Entropy of a lattice gas with plaquette interactions

Each site of the infinite square lattice is empty (0) or occupied (1). Every 2×2 block has Boltzmann weight 1 with no particle, just a pair along x or three particles; and is otherwise forbidden. Bound κ = lim Z^(1/N), where Z sums these weights on a rectangle of N sites with free boundaries. The entropy per site is ln κ.

Bounds are rounded outwards (lower ones down, upper ones up), and the gaps between them come from the printed numbers.

Let λₙ and μₙ be the growth factors of Z per row on an open strip and on a cylinder, with rows of n sites along y. Building Z column by column instead uses a matrix S that is symmetric, because the weights are mirror symmetric. Rayleigh's principle for S, with half of a strip as trial vector, gives κ^(n−m) ≥ λₙ/λₘ for odd m < n, and tr Sⁿ gives κⁿ ≤ μₙ for even n (Calkin–Wilf).

Each growth factor is the top eigenvalue of a transfer matrix T. Rows equivalent under spatial symmetry form one class. Entry (i, j) sums the weights of all rows of class j that can follow one of class i. Rows that are forbidden, or that nothing can follow, are left out.

Strip of 1, on 0, 1: T = [1 1; 1 1], so λ₁ = 2.
Strip of 2, on 00, 01, 11: T = [1 0 0; 0 1 1; 0 2 0], so λ₂ = 2. Closing it changes nothing, so μ₂ = λ₂.
Strip of 3, on 000, 001, 010, 011, 101, 111: T = [1 0 0 0 0 0; 0 1 0 0 0 0; 0 0 1 2 0 1; 0 0 1 1 0 0; 0 0 0 0 1 1; 0 0 1 0 1 0] has the characteristic factor x³ − 3x² − x + 5, so λ₃ ≈ 2.6751.
Cylinder of 3, on 000, 001: T = [1 0; 0 1], so μ₃ = 1.
Strip of 4, on 0000, 0001, 0010, 0011, 0101, 0111, 1001, 1011, 1111: T = [1 0 0 0 0 0 0 0 0; 0 1 0 0 0 0 0 0 0; 0 0 1 1 0 0 0 0 0; 0 0 1 0 0 0 0 0 0; 0 0 0 0 1 1 0 1 1; 0 0 0 0 1 0 0 1 0; 0 0 0 0 0 0 1 0 0; 0 0 0 0 1 1 0 0 0; 0 0 0 0 2 0 0 0 0] has the characteristic factor x³ − 2x² − 3x + 2, so λ₄ ≈ 2.8136.
Cylinder of 4, on 0000, 0001, 0101, 0111, 1111: T = [1 0 0 0 0; 0 1 0 0 0; 0 0 1 2 1; 0 0 1 1 0; 0 0 2 0 0] has the characteristic factor x³ − 2x² − 3x + 2, so μ₄ ≈ 2.8136.
Cylinder of 6, on 000000, 000001, 000101, 000111, 001001, 010101, 010111, 011111, 111111: T = [1 0 0 0 0 0 0 0 0; 0 1 0 0 0 0 0 0 0; 0 0 1 1 0 0 0 0 0; 0 0 1 0 0 0 0 0 0; 0 0 0 0 1 0 0 0 0; 0 0 0 0 0 1 3 3 1; 0 0 0 0 0 1 2 1 0; 0 0 0 0 0 1 1 0 0; 0 0 0 0 0 2 0 0 0] has the characteristic factor x⁴ − 3x³ − 7x² + 5x + 2, so μ₆ ≈ 4.3262.

Each eigenvalue lies between a Rayleigh quotient and the largest ratio (Tv)ᵢ/vᵢ of a positive vector (Collatz–Wielandt), and what follows uses those enclosures unrounded, or the exact values. The table skips some odd n, takes the best m, and gives the least gap so far in ln κ over the entropy, Δ ≈ 0.241 per site.
n | m | κ ≥ | κ ≤ | gap/Δ | time
2 | 1 | 1.0000 | 1.4143 | 144% | <0.01 s
3 | 1 | 1.1565 | – | 84% | <0.01 s
4 | 1 | 1.1204 | 1.2952 | 47% | <0.01 s
5 | 3 | 1.2596 | – | 12% | <0.01 s
6 | 3 | 1.1737 | 1.2765 | 5.5% | <0.01 s
8 | 3 | 1.2084 | 1.2730 | 4.4% | <0.01 s
10 | 3 | 1.22554 | 1.27223 | 4.1% | 0.02 s
12 | 3 | 1.235560 | 1.272067 | 4.1% | 0.02 s
14 | 3 | 1.242073 | 1.272031 | 4.1% | 0.09 s
15 | 13 | 1.272019 | – | 0.0039% | 0.06 s
16 | 3 | 1.2466261 | 1.2720224 | 0.0011% | 0.4 s

Parity matters here: λ₃/λ₂ = 1.338 exceeds κ and μ₃^(1/3) = 1.000 is below κ. The trial vector may also weight the states 0, 1 along each side of the strip: (2, 1) lifts √(λ₃/λ₁) from 1.1565 to 1.2223, and (1, 0) lifts √(λ₅/λ₃) from 1.2596799 to 1.2720196. Strips and cylinders with rows along x give 1.27155 ≤ κ ≤ 1.27208 up to n = 10.

Altogether 1.2720196 ≤ κ ≤ 1.2720224, so 0.2406058 ≤ ln κ ≤ 0.2406081. With activities exp(∓0.005) for state 1, μ₁₆ gives κ ≤ 1.2679705 and κ ≤ 1.2760886. By convexity, with κ ≥ 1.2720196, its share ρ of the sites obeys 0.6376 ≤ ρ ≤ 0.6388.